Certifying the spin gap of an acyclic C₁₂H₁₄ non-Kekulé diradical in the Hubbard model

The molecule is C₁₂H₁₄, with the SMILES [CH2]C(=C)C=CC(=C)C=CC([CH2])=C. Its 12 carbons, numbered in that order, have one π orbital each, and the 11 bonds are 1–2–3, 4–5–6–7, 8–9–10–11, 2–4, 6–8 and 10–12. The Hamiltonian is H = −t Σ hᵢⱼ + U Σ nᵢ↑nᵢ↓, where hᵢⱼ = Σσ (c†ᵢσ cⱼσ + h.c.) hops along a bond. Here t = 1 and U = 6, so energies are in units of t.

For 12 π electrons in this finite lattice model, E(S) is the lowest energy with total spin S. Which spin lies lowest, and by how much?

Bounds are rounded outwards (lower ones down, upper ones up). Gaps and ratios come from the rounded numbers.

The Hückel levels are ±2.084, ±1.848, ±1.572, ±0.765, ±0.432 and 0 (twice), so 12 free electrons leave an open shell, with two in the two orbitals at 0. That level is spanned by |1⟩ − |3⟩ and |11⟩ − |12⟩, which share no atom. Atoms 1, 3, 4, 6, 9, 11 and 12 form one sublattice, against five in the other, so Lieb's theorem gives S = 1, but not the size of the gap. The table has the first four of the seven possible spins.

S | multiplets | free electrons | E(S) ≤ (Lanczos vector)
0 | 226,512 | −13.40 | −4.5026
1 | 382,239 | −13.40 | −4.5101
2 | 196,625 | −12.54 | −4.2445
3 | 44,044 | −11.01 | −3.7852

The trial states suggest Δ = E(0) − E(1) ≈ 0.0075, but a positive lower bound on Δ needs a lower bound on E(0) above −4.5101. We minimize ⟨H⟩ over moments for which ⟨A†B⟩ is a positive semidefinite matrix, and verify the dual solution in interval arithmetic. The sector enters as ⟨A†Z⟩ = 0 for Z = Σnᵢ − 12 and the total Sᶻ − S and S⁺, which annihilate a multiplet's top state. Moments are averaged over particle–hole conjugation and the eight permutations of the atoms that preserve H. Rung 0 draws A and B from 1, cᵢσ, nᵢ, nᵢ↑nᵢ↓, cᵢ↑cᵢ↓ and the spins Sᵢ, and each later rung adds a family, all together with adjoints, spin-rotated images and i ↔ j.

rung | added | moments | seconds | E(0) ≥ | E(1) ≥ | Δ ≥ | Δ ≤
0 | – | 123 and 215 | 0.2 | −13.4014 | −13.4014 | −8.8913 | 8.8988
1 | nᵢ↓cᵢ↑ on the 12 atoms | 157 and 288 | 0.3 | −5.7305 | −5.5211 | −1.2204 | 1.0185
2 | Sᶻᵢcⱼ↑ + S⁻ᵢcⱼ↓ on the 11 bonds | 264 and 521 | 0.6 | −5.0011 | −4.8979 | −0.4910 | 0.3953
3 | Sᶻᵢcₖ↑ + S⁻ᵢcₖ↓ on the 13 pairs i, k two bonds apart | 465 and 946 | 2.0 | −4.6731 | −4.6637 | −0.1630 | 0.1611
4 | nᵢcⱼ↑ on the 11 bonds | 683 and 1411 | 5.7 | −4.6630 | −4.6533 | −0.1529 | 0.1507
5 | S⁺ᵢcⱼ↓ on the 11 bonds | 702 and 2001 | 18 | −4.6630 | −4.6451 | −0.1529 | 0.1425
6 | c†ᵢσ cⱼσ′ and cᵢσ cⱼσ′ on the 11 bonds | 825 and 2271 | 23 | −4.6598 | −4.6421 | −0.1497 | 0.1395
7 | Sᵢ×Sⱼ on the 11 bonds | 873 and 2394 | 27 | −4.6528 | −4.6351 | −0.1427 | 0.1325

No rung proves Δ > 0: the last leaves 0.1502 between the bounds on E(0), which is 20 times the expected gap. The differences of each rung's two lower bounds, −0.2094, −0.1032, −0.0094, −0.0097, −0.0179, −0.0177 and −0.0177 from rung 1 on, are only estimates, and rungs 1, 2, 3, 4, 5, 6 and 7 have the sign opposite to the trial states'.

Fixing Sᶻ = 0 alone could never prove this order, since the triplet has such a component too. At rung 5 the bound with no condition on the spin is −4.6648, against −4.6630 for S = 0.

Some uncertified moments at rung 7, beside the symmetry-averaged trial states', are:

moment | S = 0, optimum | S = 0, trial | S = 1, optimum | S = 1, trial
⟨Sᶻ₁⟩ | 0.000 | 0.000 | 0.285 | 0.322
⟨Sᶻ₂⟩ | 0.000 | 0.000 | −0.104 | −0.139
⟨Sᶻ₄⟩ | 0.000 | 0.000 | 0.065 | 0.097
⟨Sᶻ₅⟩ | 0.000 | 0.000 | −0.044 | −0.087
⟨Sᶻ₆⟩ | 0.000 | 0.000 | 0.029 | 0.064
⟨Sᶻ₇⟩ | 0.000 | 0.000 | −0.003 | −0.096
⟨h₁₂⟩ | 0.767 | 0.788 | 0.766 | 0.787
⟨h₂₄⟩ | 0.632 | 0.528 | 0.621 | 0.540
⟨h₄₅⟩ | 0.967 | 0.979 | 0.968 | 0.970
⟨h₅₆⟩ | 0.642 | 0.542 | 0.640 | 0.556
⟨h₆₇⟩ | 0.867 | 0.961 | 0.868 | 0.945
electrons per orbital at −0.765 | 1.488 | 1.469 | 1.486 | 1.465
electrons per orbital at −0.432 | 1.345 | 1.367 | 1.342 | 1.357
electrons per orbital at 0.000 | 1.000 | 1.000 | 1.000 | 1.000
electrons per orbital at 0.432 | 0.656 | 0.633 | 0.658 | 0.643

For other values of U the first rungs give these lower bounds on Δ.

U | E(1) ≤ | E(0) ≤ | difference | rung 1 | rung 2 | rung 3 | rung 4 | rung 5 | rung 6 | rung 7
1 | −10.905 | −10.904 | 0.001 | −0.314 | −0.119 | −0.035 | −0.031 | −0.031 | −0.030 | −0.030
2 | −8.898 | −8.894 | 0.004 | −0.666 | −0.266 | −0.091 | −0.083 | −0.083 | −0.081 | −0.080
4 | −6.129 | −6.121 | 0.008 | −1.119 | −0.460 | −0.164 | −0.152 | −0.152 | −0.148 | −0.144
8 | −3.521 | −3.515 | 0.006 | −1.165 | −0.456 | −0.141 | −0.133 | −0.133 | −0.131 | −0.122
16 | −1.837 | −1.833 | 0.004 | −0.784 | −0.284 | −0.067 | −0.064 | −0.064 | −0.063 | −0.053